Bounds on Li₂H₂⁶⁺ (centred triangle, R = 1.25 bohr) carried over from other molecules

Two electrons move in the continuum around fixed nuclei: Li(2), H(1) and H(2) form an equilateral triangle, at a distance R from Li(1) at its centre, where R = 1.25. In atomic units Ĥ = h₁ + h₂ + 1/r₁₂, with h = −∇²/2 − 3/r_Li(1) − 3/r_Li(2) − 1/r_H(1) − 1/r_H(2). Energies omit the nuclear repulsion, 2·3/1.25 + 9/1.25 + 1/2.165 + 2·3/2.165 ≈ 15.233. The point group is C2v, with Li(1) at (0, 0, −0.31), Li(2) at (0, 0, 0.94), H(1) at (0, 1.08, −0.94) and H(2) at (0, −1.08, −0.94). How well do certified results for other charges and sizes bound the energy E of its lowest singlet and triplet, with no new integral?

Bounds are rounded outwards (lower ones down, upper ones up), with L/κ and its weighted sum rounded down and the cost of missing charge up. Percentages come from the printed numbers.

Let another molecule have the certified lower bound L, and fit on some of these centres when enlarged κ times. Scaling gives κT − ΣZ/r + 1/r₁₂ ≥ L/κ with its charges Z, where T is the kinetic energy. Averaging over equivalent placings shares those charges out. From a library of solved molecules of comparable charge and size, a linear program picks some, with weights w that use no more repulsion than Ĥ has (Σw ≤ 1), and leave a share t = 1 − Σwκ ≥ 0 of T. If charges totalling z are missing once w is rounded down, they and tT are bounded like a hydrogenic atom, which costs z²/t for singlets and 5z²/(8t) for triplets. Then E is at least Σ wL/κ less that cost. Each row names a molecule, its charges and the centres that it is put on, and κ is the first two centres' distance here over that in the molecule (rounded up if irrational).

singlets of diatomics | L | κ | Z at Li(1) | Z at Li(2) | Z at H(1) | L/κ | w
Li₂⁴⁺ (3, 3) on H(1), H(2) | −10.670 | 2.165064/3 ≈ 0.72169 | 0 | 0 | 3 | −14.785 | 0.267
B₂⁸⁺ (5, 5) on Li(1), Li(2) | −34.558 | 1.25/1 = 1.25 | 5 | 5 | 0 | −27.647 | 0.6
C₂¹⁰⁺ (6, 6) on H(1), H(2) | −44.857 | 2.165064/1.25 ≈ 1.73206 | 0 | 0 | 6 | −25.899 | 0.032
weighted sum |  | 0.99811715 | 3 | 3 | 0.993 | −21.3646 | 0.899

With z = 2·0.007 and t = 0.00188285, E ≥ −21.3646 − 0.1041 = −21.4687.

singlets of up to three centres | L | κ | Z at Li(1) | Z at Li(2) | Z at H(1) | L/κ | w
He₃⁴⁺ (2, 2, 2) on Li(2), Li(1), H(1) | −7.411 | 1.25/2 = 0.625 | 2 | 2 | 1 | −11.858 | 0.433
Li₃⁷⁺ (3, 3, 3) on Li(2), Li(1), H(1) | −16.065 | 1.25/1.5 = 5/6 | 3 | 3 | 1.5 | −19.278 | 0.133
Be₂Li⁹⁺ (4, 4, 3) on Li(2), Li(1), H(1) | −32.680 | 1.25/0.8 = 1.5625 | 4 | 4 | 1.5 | −20.916 | 0.244
Be₂⁶⁺ (4, 4) on Li(1), Li(2) | −23.854 | 1.25/1 = 1.25 | 4 | 4 | 0 | −19.084 | 0.188
weighted sum |  | 4789/4800 | 2.993 | 2.993 | 0.9985 | −16.3898 | 0.998

With z = 0.007 + 0.007 + 2·0.0015 and t = 11/4800, E ≥ −16.3898 − 0.1262 = −16.5160.

singlets of up to four centres | L | κ | Z at Li(1) | Z at Li(2) | Z at H(1) | L/κ | w
Be₂Li⁹⁺ (4, 4, 3) on Li(2), Li(1), H(1) | −32.680 | 1.25/0.8 = 1.5625 | 4 | 4 | 1.5 | −20.916 | 2/13
Li₂⁴⁺ (3, 3) on Li(1), Li(2) | −13.512 | 1.25/1.25 = 1 | 3 | 3 | 0 | −13.512 | 3/13
Be₂⁶⁺ (4, 4) on Li(1), Li(2) | −23.854 | 1.25/1 = 1.25 | 4 | 4 | 0 | −19.084 | 3/13
He₄⁶⁺ (2, 2, 2, 2) on Li(1), Li(2), H(1), H(2) | −9.140 | 1.25/2 = 0.625 | 2 | 2 | 2 | −14.624 | 5/13
weighted sum |  | 1 | 3 | 3 | 1 | −16.3647 | 1

No charge is missing, so E ≥ −16.3647. From above, the library's best singlet trial function for this shape, that of He₂H₂⁴⁺ (2, 2, 1, 1) on Li(1), Li(2), H(1), H(2), with κ = 5/6, has T ≤ 3.492, 1/r₁₂ ≤ 0.886 and Σ1/r ≥ 3.089 at Li(1), 2.197 at Li(2) and 1.164 at H(1)/H(2), so E ≤ 3.492/(5/6)² + (0.886 − 3·3.089 − 3·2.197 − 2·1.164)/(5/6) ≤ −15.731.

triplets of diatomics | L | κ | Z at Li(1) | Z at Li(2) | Z at H(1) | L/κ | w
Li₂⁴⁺ (3, 3) on Li(1), Li(2) | −11.508 | 1.25/2 = 0.625 | 3 | 3 | 0 | −18.413 | 0.048
Li₂⁴⁺ (3, 3) on Li(2), H(1) | −10.670 | 2.165064/3 ≈ 0.72169 | 0 | 3 | 1.5 | −14.785 | 0.354
BeLi⁵⁺ (4, 3) on Li(1), H(1) | −17.246 | 1.25/1.25 = 1 | 4 | 0 | 1.5 | −17.246 | 0.128
B₂⁸⁺ (5, 5) on Li(1), Li(2) | −34.001 | 1.25/1 = 1.25 | 5 | 5 | 0 | −27.201 | 0.357
B₂⁸⁺ (5, 5) on Li(1), H(1) | −34.001 | 1.25/1 = 1.25 | 5 | 0 | 2.5 | −27.201 | 0.109
weighted sum |  | 0.99597826 | 2.986 | 2.991 | 0.9955 | −21.0009 | 0.996

With z = 0.014 + 0.009 + 2·0.0045 and t = 0.00402174, E ≥ −21.0009 − 0.1592 = −21.1601.

triplets of up to three centres | L | κ | Z at Li(1) | Z at Li(2) | Z at H(1) | L/κ | w
He₃⁴⁺ (2, 2, 2) on Li(2), Li(1), H(1) | −7.241 | 1.25/2 = 0.625 | 2 | 2 | 1 | −11.586 | 0.238
Li₃⁷⁺ (3, 3, 3) on Li(2), Li(1), H(1) | −15.716 | 1.25/1.5 = 5/6 | 3 | 3 | 1.5 | −18.860 | 0.268
Be₂Li⁹⁺ (4, 4, 3) on Li(2), Li(1), H(1) | −30.391 | 1.25/0.8 = 1.5625 | 4 | 4 | 1.5 | −19.451 | 0.238
Li₂⁴⁺ (3, 3) on Li(1), Li(2) | −12.860 | 1.25/1.25 = 1 | 3 | 3 | 0 | −12.860 | 0.253
weighted sum |  | 23927/24000 | 2.991 | 2.991 | 0.997 | −15.6949 | 0.997

With z = 0.009 + 0.009 + 2·0.003 and t = 73/24000, E ≥ −15.6949 − 0.1184 = −15.8133.

triplets of up to four centres | L | κ | Z at Li(1) | Z at Li(2) | Z at H(1) | L/κ | w
Li₂⁴⁺ (3, 3) on Li(1), Li(2) | −12.860 | 1.25/1.25 = 1 | 3 | 3 | 0 | −12.860 | 0.25
Be₂⁶⁺ (4, 4) on Li(1), Li(2) | −22.842 | 1.25/1 = 1.25 | 4 | 4 | 0 | −18.274 | 0.15
NC¹¹⁺ (7, 6) on Li(1), Li(2) | −64.974 | 1.25/0.5 = 2.5 | 7 | 6 | 0 | −25.990 | 0.05
NC¹¹⁺ (7, 6) on Li(2), Li(1) | −64.974 | 1.25/0.5 = 2.5 | 6 | 7 | 0 | −25.990 | 0.05
He₄⁶⁺ (2, 2, 2, 2) on Li(1), Li(2), H(1), H(2) | −8.758 | 1.25/2 = 0.625 | 2 | 2 | 2 | −14.013 | 0.5
weighted sum |  | 1 | 3 | 3 | 1 | −15.5616 | 1

No charge is missing, so E ≥ −15.5616. From above, the library's best triplet trial function for this shape, that of He₂H₂⁴⁺ (2, 2, 1, 1) on Li(1), Li(2), H(1), H(2), with κ = 5/6, has T ≤ 4.494, 1/r₁₂ ≤ 0.607 and Σ1/r ≥ 2.727 at Li(1), 2.703 at Li(2) and 1.101 at H(1)/H(2), so E ≤ 4.494/(5/6)² + (0.607 − 3·2.727 − 3·2.703 − 2·1.101)/(5/6) ≤ −14.990.

Solving this system directly shows the losses. In brackets is each bound's distance from the direct upper bound, relative to the ionization energy (the ion's ground energy, from a separate trial function, less this level's upper bound: −8.715 + 16.091 = 7.376 for ¹A₁, −8.715 + 15.396 = 6.681 for ³A₁):

spin | direct enclosure | direct, without electron repulsion | carried lower bounds | carried upper bound
singlet | [−16.091498, −16.091381] | −17.442 (18%) | −21.4687 (73%), −16.5160 (5.8%), −16.3647 (3.7%) | −15.731 (4.9%)
triplet | [−15.3963360, −15.3963054] | −16.216 (12%) | −21.1601 (86%), −15.8133 (6.2%), −15.5616 (2.5%) | −14.990 (6.1%)

The carried bounds alone put the triplet at least 0.1694 above the singlet.